Barta bounds for the 6hφ level of SiF²²⁺ at R = 2

An electron in ℝ³ has H = −½Δ − 14/r_A − 9/r_B in atomic units, with A and B fixed 2 apart. With ξ = (r_A+r_B)/2 and η = (r_B−r_A)/2, 6hφ is ρ³e^(3iφ)f(ξ)g(η), in cylindrical ρ and φ, where f has no node and g has 2 nodes. We enclose its energy E without any integral.

Bounds are rounded outwards (lower ones down, upper ones up). Gaps come from the printed bounds.

For E = −(1/2)p², 2r_Ar_B(H−E) acts on fg as the sum of
X = −(ξ²−1)∂² − 8ξ∂ + p²(ξ²−1) − 46ξ and Y = −(1−η²)∂² + 8η∂ + p²(1−η²) − 10η.
X's lowest eigenvalue α and Y's third β grow with p and cancel at 6hφ, so α + β ≥ 0 at some p proves E ≥ −(1/2)p². Barta's inequality, applied between the nodes, keeps them within the ranges of Xf/f and Yg/g for trial functions with the right numbers of nodes. These ratios have poles unless Xf and Yg vanish at the nodes.

From below, take p = 3.77, t = (ξ−1)/(ξ+1) in [0,1), and f = (ξ+1)^(2.101) e^(−3.77ξ)h(t). Then Xf/f has the term (7.54×6.101 − 46)ξ ≥ 0.00154, and the rest is −24.2455 − 10.7172t − [t(1−t)²h″ + (4 − 12.878t − 6.202t²)h′]/h. Put h = exp(∫v dt) with v = 0.657. That makes the rest
−26.8735 − 2.6880t + 4.9380t² − 0.4316t³,
whose turning and end values are −26.8735 at t = 0, −27.2485 at 0.28 and −25.0552 at 1. Adding the ξ term's 0.00154, α ≥ −27.248.
Put g = (η+0.186)(η−0.515)exp(∫v dη) with v = ℓ + (η+0.186)(η−0.515)(−0.148 − 0.047η), where ℓ ≈ 0.8472 + 1.0288η has the least degree that makes Yg vanish at −0.186 and 0.515. Then Yg/g = 14.2129 − 10η − 14.2129η² − (1−η²)(1.8240 + 1.5990η + 0.8013η² − 0.3678η³ − 0.0841η⁴ + 0.0125η⁵ + 0.0022η⁶) + 8η(0.8614 + 1.0820η − 0.1325η² − 0.047η³) − (−14.9619 − 4.6269η − 4.4005η² + 0.5611η³ + 0.188η⁴), the last bracket coming from differentiating the factor (η+0.186)(η−0.515). That is
27.3508 − 0.0808η − 0.1340η² + 0.3454η³ + 0.3215η⁴ − 0.3802η⁵ − 0.0863η⁶ + 0.0125η⁷ + 0.0022η⁸,
whose turning and end values are 27.5574 at η = −1, 27.3430 at −0.57, 27.3595 at −0.20, 27.3231 at 0.39, 27.3692 at 0.88 and 27.3509 at 1. So β ≥ 27.323, α + β ≥ 0.075, and E ≥ −(1/2)(3.77)² ≥ −7.107. Here and below, coefficients are shown rounded, but each step and value uses the exact ones.

From above, take p = 3.71, and f = (ξ+1)^(2.19) e^(−3.71ξ)h(t). Then Xf/f has the term (7.42×6.19 − 46)ξ ≤ −0.0702, and the rest is −25.010 − 11.366t − [t(1−t)²h″ + (4 − 12.46t − 6.38t²)h′]/h. Put h = exp(∫v dt) with v = 0.6. That makes the rest
−27.410 − 4.250t + 4.548t² − 0.36t³,
whose turning and end values are −27.410 at t = 0, −28.443 at 0.50 and −27.472 at 1. Adding the ξ term's −0.0702, α ≤ −27.48.
Put g = (η+0.19)(η−0.51)exp(∫v dη) with v = ℓ + (η+0.19)(η−0.51)(−0.1 − 0.1η), where ℓ ≈ 0.827 + 0.984η has the least degree that makes Yg vanish at −0.19 and 0.51. Then Yg/g = 13.764 − 10η − 13.764η² − (1−η²)(1.725 + 1.579η + 0.637η² − 0.307η³ − 0.200η⁴ + 0.014η⁵ + 0.01η⁶) + 8η(0.837 + 1.025η − 0.068η² − 0.1η³) − (−15.114 − 4.273η − 4.398η² + 0.336η³ + 0.4η⁴)
= 27.153 − 0.613η − 0.077η² + 1.006η³ − 0.362η⁴ − 0.320η⁵ − 0.210η⁶ + 0.014η⁷ + 0.01η⁸,
whose turning and end values are 26.427 at η = −1, 27.314 at −0.40 and 26.600 at 1. So β ≤ 27.32, α + β ≤ −0.16, and E ≤ −(1/2)(3.71)² ≤ −6.88.

At p = 3.77, α's floor −27.248 becomes −34.97 without the coefficient 0.657. At p = 3.77, β's floor 27.323 becomes 25.12 with the node −0.186 at −0.236, 20.77 with the node −0.186 at −0.136, 17.87 with the node 0.515 at 0.465, 23.70 with the node 0.515 at 0.565, 26.09 without the coefficient −0.148 and 27.290 without the coefficient −0.047. Without (ξ+1)^(2.101), Xf/f would fall like −15.84ξ and give no bound.

Tuning p, the nodes and the polynomials in the two exponents, of the listed degrees in t and η, gives these bounds on E. It starts from a fit to the finite-difference results below. The slack is how far the floors lie under α and β at the true p.
degrees | lower | upper | gap/(−E) | slack under α, β | time
0, 2 | −8.18 | −6.45 | 24% | 8, 0.4 | 40 ms
0, 3 | −8.13 | −6.49 | 23% | 8, 0.05 | 60 ms
1, 4 | −7.10 | −6.95 | 2.1% | 0.04, 0.02 | 60 ms
1, 5 | −7.10 | −6.96 | 2.0% | 0.04, 0.002 | 70 ms
2, 6 | −7.0853 | −7.0827 | 0.037% | 0.009, 0.0005 | 70 ms
3, 8 | −7.08378 | −7.08352 | 0.0037% | 0.0001, 2×10⁻⁵ | 0.1 s
4, 10 | −7.0837517 | −7.0837427 | 0.00013% | 3×10⁻⁵, <10⁻⁶ | 0.1 s

Finite differences, uncertified, give E ≈ −7.08375 and α = −β ≈ −27.32, with g vanishing at η ≈ −0.186 and 0.515.